Cutting an acyclic C₉H₁₁ anion into fragments: lower bounds in the Hubbard model

The neutral parent is C₉H₁₁, with the SMILES [CH2]C(=C)C=CC=C([CH2])[CH2]. Its nine carbons, numbered in that order, have one π orbital each, and the eight bonds are 1–2–3, 4–5–6–7–8, 2–4 and 7–9. The Hamiltonian is H = −t Σ hᵢⱼ + U Σ nᵢ↑nᵢ↓, where hᵢⱼ = Σσ (c†ᵢσ cⱼσ + h.c.) hops along a bond. Here t = 1 and U = 2, so energies are in units of t.

We bound E₀, the lowest energy of this finite lattice model with 10 π electrons, using interacting pieces of at most five atoms.

Bounds are rounded outwards (lower ones down, upper ones up), unless marked “about”. Gaps and percentages come from the printed numbers.

From above, the best determinant found, which breaks spin symmetry with |n↑ − n↓| up to 0.69, gives −4.574 and a Lanczos vector of spin 0 over 15,876 determinants gives E₀ ≤ −4.989, with a hopping energy of −8.90. For a lower bound, put xᵢ = nᵢ − 1 and qᵢ = xᵢ²/2. Since Σxᵢ = 1, the on-site terms equal 2Σqᵢ + 1, and any multiple μ(Σxᵢ − 1) can be subtracted. If H is cut into pieces, E₀ is at least the sum of their lowest eigenvalues, each taken over all electron numbers N and spins S (Anderson's bound).

Start with the bonds. Each term is shared equally among those of the eight pieces that contain it. Here μ = 1.8, which leaves a constant of 2.8. Like pieces share a row.

piece | how many | N, S | energy ≥
−h₁₂ + 2q₁ + (2/3)q₂ − 1.8x₁ − 0.6x₂ | 4 | 2, 0 | −1.622
−h₂₄ + (2/3)q₂ + q₄ − 0.6x₂ − 0.9x₄ | 2 | 2, 0 | −1.641
−h₄₅ + q₄ + q₅ − 0.9(x₄ + x₅) | 2 | 2, 0 | −1.562

So E₀ ≥ 2.8 − 4×1.622 − 2×1.641 − 2×1.562 = −10.094. The pieces' ground states disagree: ⟨q₂⟩ is 0.203 in {2, 4} but 0.217 in {2, 3} (the symmetry-averaged trial state has 0.196). Moving a little of a term to the piece where it contributes the higher energy raises the sum.

The next table tunes the shares, then adds a free-electron piece that spans the whole graph (its minimum is −Σ|one-electron levels|), and then lets overlapping pieces trade terms Sᵢ·Sⱼ, xᵢxⱼ and longer hops that cancel in the sum. Each entry has its own tuned μ. A piece that lies inside a larger one is dropped.

pieces | how many | atoms in each | equal | tuned | free piece | trades | gap/hopping energy | seconds
bonds | 8 | 2 | −10.077 | −9.962 | −6.679 | −6.679 | 19% | 0.7
stars (an atom and its neighbours) | 5 | 3–4 | −5.914 | −5.411 | −5.384 | −5.356 | 4.1% | 1.4
connected triples | 9 | 3 | −6.808 | −6.576 | −6.049 | −5.944 | 11% | 1.2
connected sets of four | 8 | 4 | −6.652 | −5.323 | −5.323 | −5.257 | 3.0% | 2.0
bonds with all their neighbours | 4 | 4–5 | −6.062 | −5.226 | −5.226 | −5.149 | 1.8% | 1.9

For the bonds with all their neighbours, the three steps remove 78%, 0% and 7% of the equal shares' gap. Without the free piece, the tuned bonds do worse than simply dropping U, which gives about −9.46.

Here is a whole certificate on the bonds with all their neighbours, with the shares from the column “trades” rounded. Here μ = 0.59, which leaves a constant of 1.59. Copies are images under the symmetries of H. A piece's slack is its mean in the symmetry-averaged trial state less its bound.

piece | copies | N, S | energy ≥ | slack
−0.96(h₁₂ + h₂₃) + 0.01(h₁₄ + h₃₄) − 0.06(h₁₅ + h₃₅) − 0.84h₂₄ + 0.02h₂₅ − 0.35h₄₅ + 2(q₁ + q₃) + 1.99q₂ + 1.29q₄ + 0.29q₅ − 0.59(x₁ + x₃) − 0.56x₂ − 0.34x₄ − 0.07x₅ + 0.06x₂x₄ − 0.01x₂x₅ − 0.14x₄x₅ + 0.05S₂·S₄ − 0.05S₂·S₅ − 0.16S₄·S₅ | 2 | 6, 1 | −2.401 | 0.034
−0.15h₂₄ − 0.04h₂₅ − 0.07h₂₆ − 0.32h₄₅ − 0.02h₄₆ − 0.24h₅₆ + 0.01q₂ + 0.62q₄ + 0.71q₅ + 0.09q₆ − 0.23(x₄ + x₅) − 0.02x₆ − 0.06x₂x₄ + 0.01x₂x₅ + 0.16x₄x₅ − 0.02x₅x₆ − 0.05S₂·S₄ + 0.05S₂·S₅ + 0.13S₄·S₅ + 0.03S₅·S₆ | 2 | 5, 1/2 | −0.677 | 0.027
−0.04(h₁₂ + h₂₃ + h₇₈ + h₇₉) − 0.01(h₁₄ + h₂₄ + h₃₄ + h₆₇ + h₆₈ + h₆₉) + 0.06(h₁₅ + h₃₅ + h₅₈ + h₅₉) + 0.02(h₂₅ + h₅₇) + 0.07(h₂₆ + h₄₇) − 0.09(h₄₅ + h₅₆) + 0.04h₄₆ − 0.03(x₂ + x₇) + 0.01x₅ | 1 | free | −0.605 | 0.058

So E₀ ≥ 1.59 − 2×2.401 − 2×0.677 − 0.605 = −5.171. The slacks of all copies add up to 0.180, which is this certificate's gap up to rounding, and 38% of that lies in the piece on {1, 2, 3, 4, 5} and its image. The best entry in the table of all the cuts gives −5.149 ≤ E₀ ≤ −4.989.